Vibrational levels v = 0 to 6 of ¹³C³¹P⁺

The ³Π state of ¹³C³¹P⁺, not rotating and with electron spin ignored, is modelled in cm⁻¹ on the whole line by

H = −8.117 d²/dx² + V, V = 36890y² + 3500y³ − 1500y⁴ − 3500y⁵, y = 1 − e⁻ˣ < 1.

Here x = 2.1(r − 1.619) for a bond length r in Å, and the reduced mass 9.1585 u gives the kinetic coefficient K = 8.117. V was fitted to B3LYP/def2-TZVPP energies from 1.42 to 1.96 Å (rms error 4 cm⁻¹ about its unrounded minimum) and made to keep a single well outside that range; the rounded numbers define H.

Enclose the eigenvalues E₀ < … < E₆. Could a single Morse curve have these 7 levels? All claims are about this model, not about experiment.

Bounds, including derived ones and any figure marked "at least", are rounded outwards (lower ones down, upper ones up). Unless stated otherwise, widths and differences come from the printed numbers.

A lower bound on E₆ from a trial function needs one on E₇ first. The Morse curve M = 35180(y + 0.003)² − 7 lies under V, since V − M ≈ 6.683 − 211.1y + 1710y² + 3500y³ − 1500y⁴ − 3500y⁵ is never negative for y ≤ 1 (Sturm's theorem). Its levels, 1071.955(v + ½) − 8.117(v + ½)² − 7, are lower bounds by the min–max principle: E₀ ≥ 526.9, E₁ ≥ 1582.6, E₂ ≥ 2622.1, E₃ ≥ 3645.4, E₄ ≥ 4652.4, E₅ ≥ 5643.2, E₆ ≥ 6617.7 and E₇ ≥ 7576.0.

As trial functions take φ_v = exp(−(67.1 − v)x − 67.3e⁻ˣ) L_v^(134.2 − 2v)(134.6e⁻ˣ), with L a Laguerre polynomial. They are the eigenfunctions of a Morse curve close to 36764(y + 0.00446)², and their mean energies ε and variances σ² are rational. Kato's inequalities, ε − σ²/(β − ε) ≤ E_v ≤ ε + σ²/(ε − α) for E_(v−1) ≤ α < ε < β ≤ E_(v+1), pass each level's best bound so far to its neighbour. Going down, the first step is 6787.979 − 2198.6/(7576.0 − 6787.979) for E₆. Going up from E₀ ≤ 545.53, the first step is 1624.317 + 1036/1078.787 for E₁.

v | ε | σ² | lower | upper
0 | 545.525 | 498.9 | 545.06 | 545.53
1 | 1624.317 | 1036 | 1623.34 | 1625.28
2 | 2687.988 | 972.6 | 2687.05 | 2688.91
3 | 3736.357 | 783.7 | 3735.59 | 3737.11
4 | 4769.254 | 799.9 | 4768.46 | 4770.03
5 | 5786.514 | 1232.9 | 5785.27 | 5787.73
6 | 6787.979 | 2198.6 | 6785.18 | 6790.18

Lehmann's method uses all functions at once: if (H − λ)(H − 7576.0) is negative on a j-dimensional space, at least j levels lie between λ and 7576.0, and as at most 7 lie below that, E_(7−j) > λ. Take exp(−(61.1 + k)x − 67.3e⁻ˣ) for k = 0, …, N − 1, which span φ₀ to φ₆ at N = 7. With Ritz values from above, the widths for some of the levels, in parts per million of the fundamental (1079 cm⁻¹), are as follows. The first row is the table above, and the others are taken before rounding. Only the first row's time includes optimizing the exponents.

functions | E₀ | E₁ | E₃ | E₄ | E₅ | E₆ | time
one each | 440 | 1800 | 1400 | 1500 | 2300 | 4600 | 700 ms
N = 7 | <0.001 | 0.087 | 47 | 200 | 480 | 2100 | 7 ms
N = 11 | <0.001 | <0.001 | <0.001 | 0.0036 | 0.035 | 4.9 | 10 ms
N = 15 | <0.001 | <0.001 | <0.001 | <0.001 | <0.001 | <0.001 | 20 ms

For v = 2 and 3, ε is provably below E_v (by up to 0.11), so the mean alone would have been a false upper bound. The best of these enclosures for ¹³C³¹P⁺, rounded outwards, are:

v | E_v | E_v − 2E_(v−1) + E_(v−2)
0 | [545.0848, 545.0849] | –
1 | [1624.2756, 1624.2757] | –
2 | [2688.0997, 2688.0998] | [−15.3669, −15.3665]
3 | [3736.4372, 3736.4373] | [−15.4868, −15.4864]
4 | [4769.1677, 4769.1678] | [−15.6072, −15.6068]
5 | [5786.1709, 5786.1710] | [−15.7275, −15.7271]
6 | [6787.3267, 6787.3268] | [−15.8476, −15.8472]

A Morse spectrum has equal second differences, so these levels are not one. Extrapolating it from the lowest three gives 15E₂ − 24E₁ + 10E₀ for v = 6. That lies in [6789.7267, 6789.7316], and is too high by at least 2.3 cm⁻¹.

Gaps and ratios use the printed bounds unless stated. Intermediate decimals and uncertified values are each rounded from full precision.